Density-matrix bounds for HBSi⁻ as Si–B–H bends, (5e, 5o)

The model geometry is linear, with these bond lengths in Å: B–Si 1.83; B–H 1.22. From there the angle Si–B–H is set to θ = 90°, 105°, 120°, 135°, 150°, 165° and 180°. At each point H is the Coulomb Hamiltonian of 5 electrons in the 5 natural orbitals of a ²A″ CASSCF/cc-pVDZ solution, with 8 inner orbitals (7 a′, 1 a″) kept full. This finite model is defined by its integrals in double precision, and its lower bounds say nothing about the continuum.

Orbitals at 165° (Cs labels; main atomic weights):
1 (a′): on Si; Si 3s 58%, Si 3p 39%
2 (a′): in-plane π(B–Si); Si 3p 52%, B 2p 42%
3 (a″): π(B–Si); Si 3p 53%, B 2p 46%
4 (a′): in-plane π*(B–Si); B 2p 49%, Si 3p 46%
5 (a″): π*(B–Si); Si 3p 43%, B 2p 43%, non-valence 14%

E(θ) is H's lowest doublet eigenvalue, in millihartree (mEh) from −314.086 hartree. The correlation energy will mean its depth below Φ, the high-spin determinant of these orbitals with most weight in that state. How do the lower bounds hold up along this path, and what do they prove about its shape?

Energy bounds are rounded outwards (lower ones down, upper ones up). The gaps and percentages that follow come from the printed numbers.

⟨H⟩ is linear in the one- and two-electron density matrices (the moments), so its minimum under conditions that every state obeys is a lower bound, here certified in interval arithmetic. The minimizing moments are called the optimum. With annihilators a, occupations n = a†a and their total N, ⟨B†B⟩ ≥ 0 for any linear combination B of monomials aa (D), a†a† (Q) or a†a (G). For aaa (T1) or a†aa (T2), the three-electron terms cancel in ⟨B†B + BB†⟩ ≥ 0. With S_z = S = 1/2, the sum rules are ⟨X(N↑ − 3)⟩ = ⟨X(N↓ − 2)⟩ = ⟨XS₊⟩ = 0 for X = 1 or a†a.

Full CI gives the trial state Ψ (²A″), which is numerically exact, so the gaps below are the lower bounds' own slack.
θ | natural occupations | weight of Φ | correlation energy | E ≤
90° | 1.97 1.84 0.99 0.16 0.04 | 0.89 | 49.4 | 17.460
105° | 1.96 1.83 0.99 0.18 0.04 | 0.89 | 51.2 | −1.745
120° | 1.96 1.84 0.99 0.16 0.04 | 0.90 | 49.2 | −17.164
135° | 1.96 1.87 0.99 0.13 0.04 | 0.91 | 46.1 | −28.602
150° | 1.96 1.89 0.99 0.11 0.04 | 0.92 | 43.0 | −36.257
165° | 1.96 1.91 0.99 0.09 0.05 | 0.93 | 40.2 | −40.323
180° | 1.96 1.92 0.99 0.09 0.05 | 0.93 | 38.8 | −41.367

Lower bounds, with each gap as a share of the correlation energy:
θ | DQ | DQG | DQG+T1 | DQG+T1+T2
90° | −97.0 (232%) | 8.66 (18%) | 15.11 (4.8%) | 17.224 (0.48%)
105° | −113.3 (218%) | −7.99 (12%) | −2.835 (2.1%) | −1.791 (0.090%)
120° | −124.7 (219%) | −22.44 (11%) | −18.073 (1.8%) | −17.195 (0.063%)
135° | −132.0 (224%) | −33.45 (11%) | −29.479 (1.9%) | −28.627 (0.054%)
150° | −135.5 (231%) | −40.85 (11%) | −37.120 (2.0%) | −36.279 (0.051%)
165° | −136.9 (240%) | −44.91 (11%) | −41.190 (2.2%) | −40.346 (0.057%)
180° | −137.9 (249%) | −46.55 (13%) | −42.445 (2.8%) | −41.406 (0.10%)
mean seconds | 0.06 | 0.1 | 0.2 | 0.8

Next is the DQG optimum, uncertified. An eigenvalue is the least value of a condition's mean square over B with coefficients of norm 1 (– if above −10⁻⁵). At 90°, 105° and 180° another doublet is so close that the optimum may resemble a mixture of states.
θ | DQG gap | largest difference from Ψ's occupations | T1 eigenvalue | T2 eigenvalue | gap closed by T1
90° | 8.80 | 0.44 | −0.022 | −0.031 | 73%
105° | 6.245 | 0.17 | −0.023 | −0.030 | 83%
120° | 5.276 | 0.075 | −0.021 | −0.027 | 83%
135° | 4.848 | 0.056 | −0.020 | −0.026 | 82%
150° | 4.593 | 0.054 | −0.018 | −0.026 | 81%
165° | 4.587 | 0.087 | −0.018 | −0.025 | 81%
180° | 5.183 | 0.22 | −0.019 | −0.024 | 79%

At 90°, where the DQG gap is largest in mEh, Ψ has the leading weights |22100⟩ 0.895, |20120⟩ 0.068, |21011⟩ 0.016 (digits are occupations of that point's natural orbitals, in order). The DQG optimum violates T1, for example on orbitals 1 [on Si], 3 [π(B–Si)] and 5 [π*(B–Si)]. For B = a₅↑a₃↓a₁↓ (braces are anticommutators), {B†, B} = n₁↓n₃↓n₅↑ + (1−n₁↓)(1−n₃↓)(1−n₅↑) = 1 − n₁↓ − n₃↓ − n₅↑ + n₁↓n₃↓ + n₁↓n₅↑ + n₃↓n₅↑ has the mean 0.004 in Ψ, but −0.007 in that optimum. Alone, this inequality gives E ≥ 8.74, closing 0.9% of the gap.

That optimum also violates T2, for example on orbitals 1 [on Si], 2 [in-plane π(B–Si)] and 5 [π*(B–Si)]. Take B₁ = a†₂↑a₅↑a₂↓ and B₂ = a†₂↑a₅↑a₁↓.
rounded mean of | Ψ | DQG
{B₁†, B₁} = (1−n₂↑)n₂↓n₅↑ + n₂↑(1−n₂↓)(1−n₅↑) = n₂↑ − n₂↑n₂↓ − n₂↑n₅↑ + n₂↓n₅↑ | 0.006 | 0.372
{B₂†, B₂} = n₁↓(1−n₂↑)n₅↑ + (1−n₁↓)n₂↑(1−n₅↑) | 0.011 | 0.024
{B₁†, B₂} = [(1−n₂↑)n₅↑ − n₂↑(1−n₅↑)]a†₂↓a₁↓ = −(n₂↑ − n₅↑)a†₂↓a₁↓ | 0.000 | −0.106
In the last column the cross term's size exceeds the Cauchy–Schwarz limit √(0.372×0.024) = 0.094. For B = B₁ + 3B₂, ⟨B†B + BB†⟩ = 0.372 + 9×0.024 − 6×0.106 = −0.048, against 0.105 in Ψ. Alone, this 2×2 block gives E ≥ 8.70, closing 0.5% of the gap.

At 165°, Ψ has the leading weights |22100⟩ 0.927, |20120⟩ 0.035, |21011⟩ 0.015. The DQG optimum violates T1, for example on orbitals 1 [on Si], 3 [π(B–Si)] and 5 [π*(B–Si)]. For B = a₅↑a₃↓a₁↓, {B†, B} = n₁↓n₃↓n₅↑ + (1−n₁↓)(1−n₃↓)(1−n₅↑) = 1 − n₁↓ − n₃↓ − n₅↑ + n₁↓n₃↓ + n₁↓n₅↑ + n₃↓n₅↑ has the mean 0.003 in Ψ, but −0.010 in that optimum. Alone, this inequality gives E ≥ −44.71, closing 4.4% of the gap.

That optimum also violates T2, for example on orbitals 2 [in-plane π(B–Si)], 3 [π(B–Si)], 4 [in-plane π*(B–Si)] and 5 [π*(B–Si)]. Take B₁ = a†₃↑a₄↓a₄↑ and B₂ = a†₅↑a₄↑a₂↓.
rounded mean of | Ψ | DQG
{B₁†, B₁} = (1−n₃↑)n₄↑n₄↓ + n₃↑(1−n₄↑)(1−n₄↓) = n₃↑ − n₃↑n₄↑ − n₃↑n₄↓ + n₄↑n₄↓ | 0.945 | 0.936
{B₂†, B₂} = n₂↓n₄↑(1−n₅↑) + (1−n₂↓)(1−n₄↑)n₅↑ | 0.014 | 0.002
{B₁†, B₂} = [n₄↑ + (1−n₄↑)]a†₄↓a†₅↑a₃↑a₂↓ = a†₄↓a†₅↑a₃↑a₂↓ | −0.094 | −0.101
In the last column the cross term's size exceeds the Cauchy–Schwarz limit √(0.936×0.002) = 0.043. For B = B₁ + 6B₂, ⟨B†B + BB†⟩ = 0.936 + 36×0.002 − 12×0.101 = −0.204, against 0.321 in Ψ. Alone, this 2×2 block gives E ≥ −44.85, closing 1.3% of the gap.

At 180°, Ψ has the leading weights |22100⟩ 0.930, |20120⟩ 0.032, |21011⟩ 0.016. The DQG optimum violates T1, for example on orbitals 1 [on Si], 3 [π(B–Si)] and 5 [π*(B–Si)]. For B = a₅↑a₃↓a₁↓, {B†, B} = n₁↓n₃↓n₅↑ + (1−n₁↓)(1−n₃↓)(1−n₅↑) = 1 − n₁↓ − n₃↓ − n₅↑ + n₁↓n₃↓ + n₁↓n₅↑ + n₃↓n₅↑ has the mean 0.003 in Ψ, but −0.010 in that optimum. Alone, this inequality, the better of two tried, gives E ≥ −46.35, closing 3.9% of the gap.

One point's lower bound and another's upper bound enclose E(90°) − E(180°), which the trial energies put at 58.827.
conditions | at least | at most | width over that
DQG | 8.66 − (−41.367) = 50.027 | 17.460 − (−46.55) = 64.01 | 24%
DQG+T1 | 15.11 − (−41.367) = 56.477 | 17.460 − (−42.445) = 59.905 | 5.8%
DQG+T1+T2 | 17.224 − (−41.367) = 58.591 | 17.460 − (−41.406) = 58.866 | 0.47%
DQG+T1 proves that 180° is the lowest of these points in this orbital space, whereas DQG cannot rule out 165°.